Ground state of a quantum tree with four Dirichlet ends

The wires are BC, DE, FG, GI, IJ, JK, BO, GO, JO of length 1; AB, CD, DF, FH, IL, CO of length 3. On each, the Hamiltonian is −d²/dx². At an end marked O, ψ = 0. At the vertices A to L, ψ is continuous and its outgoing slopes add up to zero. Bound the lowest level λ₁.

Bounds are rounded outwards (lower ones down, upper ones up), and the tabulated energies are rounded up. Gaps come from the printed bounds.

The total length is 27, and cutting AB, DE, FH, IL or JK would isolate a part from O, so rearrangement onto an interval with one free end gives λ₁ ≥ π²/2916 ≥ 0.00338.

The torsion function w solves −w″ = 1. Its vertex values, named after the vertices, obey Σ(own − neighbour's)/ℓ = Σℓ/2, summed over a vertex's wires, of lengths ℓ:

2A − 2B = 9
−2A + 14B − 6C = 15
−6B + 10C − 2D = 21
−2C + 10D − 6E − 2F = 21
−2D + 2E = 1
−2D + 10F − 6G − 2H = 21
−2F + 6G − 2I = 3
−2F + 2H = 9
−6G + 14I − 6J − 2L = 15
−2I + 6J − 2K = 3
−2J + 2K = 1
−2I + 2L = 9

So (A, B, C, D, E, F, G, H, I, J, K, L) = (4103, 2492, 3552, 6525, 6704, 5202, 2971, 6813, 3174, 1945, 2124, 4785)/358.

wire | ℓ | w, with x from the first end | maximum | ∫w | ∫w²
AB | 3 | 4103/358 − x²/2 | 11.46 at A | 29.88 | 303.06
BC | 1 | 1246/179 + 1239x/358 − x²/2 | 9.922 at C | 8.52 | 73.40
CD | 3 | 1776/179 + 764x/179 − x²/2 | 18.23 at D | 44.47 | 676.83
DE | 1 | 6525/358 + x − x²/2 | 18.73 at E | 18.56 | 344.48
DF | 3 | 6525/358 + 48x/179 − x²/2 | 18.26 at x = 48/179 | 51.39 | 883.91
FG | 1 | 2601/179 − 1026x/179 − x²/2 | 14.53 at F | 11.50 | 135.44
FH | 3 | 2601/179 + 3x − x²/2 | 19.03 at H | 52.59 | 927.38
GI | 1 | 2971/358 + 191x/179 − x²/2 | 8.866 at I | 8.67 | 75.12
IJ | 1 | 1587/179 − 525x/179 − x²/2 | 8.866 at I | 7.23 | 53.30
IL | 3 | 1587/179 + 3x − x²/2 | 13.37 at L | 35.60 | 427.80
JK | 1 | 1945/358 + x − x²/2 | 5.933 at K | 5.77 | 33.27
BO | 1 | 1246/179 − 2313x/358 − x²/2 | 6.961 at B | 3.56 | 16.74
CO | 3 | 1776/179 − 647x/358 − x²/2 | 9.922 at C | 17.13 | 122.79
GO | 1 | 2971/358 − 1396x/179 − x²/2 | 8.299 at G | 4.23 | 23.66
JO | 1 | 1945/358 − 883x/179 − x²/2 | 5.433 at J | 2.80 | 10.30

For a positive function, the least value of −w″/w is a lower bound (Barta), so λ₁ ≥ 1/max w ≥ 0.05254. As a trial state, w gives λ₁ ≤ ∫w/∫w² ≈ 301.9/4107, at most 0.07351.

A bound on λ₂ comes from the trace of the Green function. Between vertices it is the inverse R of the conductance matrix, and 179R has the lower triangle

A: 673
B: 136 136
C: 93 93 186
D: 57 57 114 399
E: 57 57 114 399 578
F: 21 21 42 147 147 252
G: 9 9 18 63 63 108 123
H: 21 21 42 147 147 252 108 789
I: 6 6 12 42 42 72 82 72 174
J: 3 3 6 21 21 36 41 36 87 133
K: 3 3 6 21 21 36 41 36 87 133 312
L: 6 6 12 42 42 72 82 72 174 87 87 711

Setting ψ = 0 at all vertices lowers no level, and reduces Σ1/λₙ by T = Σℓ(Rᵤᵤ + Rᵤᵥ + Rᵥᵥ)/3 = (2835 + 415 + 2097 + 1376 + 2394 + 483 + 3879 + 379 + 394 + 3177 + 578 + 136 + 558 + 123 + 133)/537 = 6319/179. It leaves the lowest levels π²/9 and π²/9. So 1/λ₁ ≤ T + 9/π², or λ₁ ≥ 0.02761, and 1/λ₂ ≤ T + 18/π² − 1/0.07351, or λ₂ ≥ 0.0425. That fails to clear 0.07351.

Grounding one more vertex (ψ = 0 there) gives a lowest level of at most λ₂. The new torsion function peaks at 18.67 for A, 17.96 for B, 16.79 for C, 234/19 for D, 14.27 for E, 41/4 for F, 14.48 for G, 15.18 for H, 481/29 for I, 679/38 for J, 477/26 for K and 17.94 for L. With F grounded it has A = 41/4, B = 23/4, C = 15/2, D = 39/4, E = 41/4, G = 29/14, H = 9/2, I = 33/7, J = 47/14, K = 27/7, L = 129/14 and peaks at A and at E, so Barta gives λ₂ ≥ 0.0975.

With more digits, the energy of w is 301.9064/4107.486 ≈ 0.0735015, and its variance is 27/4107.486 − 0.0735015² ≈ 0.0011709. Temple's bound is 0.0735015 − 0.0011709/(0.0975 − 0.0735015), so λ₁ ≥ 0.02471, no better than Barta's 0.05254. Each further step solves −v″ = w and replaces w by v. The table gives its energy and variance, and Temple's bound both with λ₂ ≥ 0.0975 and with λ₂ ≥ 0.139, which an exact count of levels proves.

step | upper | variance | lower, with 0.0975 | with 0.139 | smaller gap/upper | time so far
1 | 0.073502 | 0.0011709 | 0.02471 | 0.05562 | 24% | <1 ms
2 | 0.07023 | 5.51×10⁻⁵ | 0.06820 | 0.06942 | 1.2% | 3 ms
3 | 0.069806 | 8.5×10⁻⁶ | 0.06949 | 0.06968 | 0.18% | 6 ms
4 | 0.069734 | 1.46×10⁻⁶ | 0.069681 | 0.069712 | 0.032% | 9 ms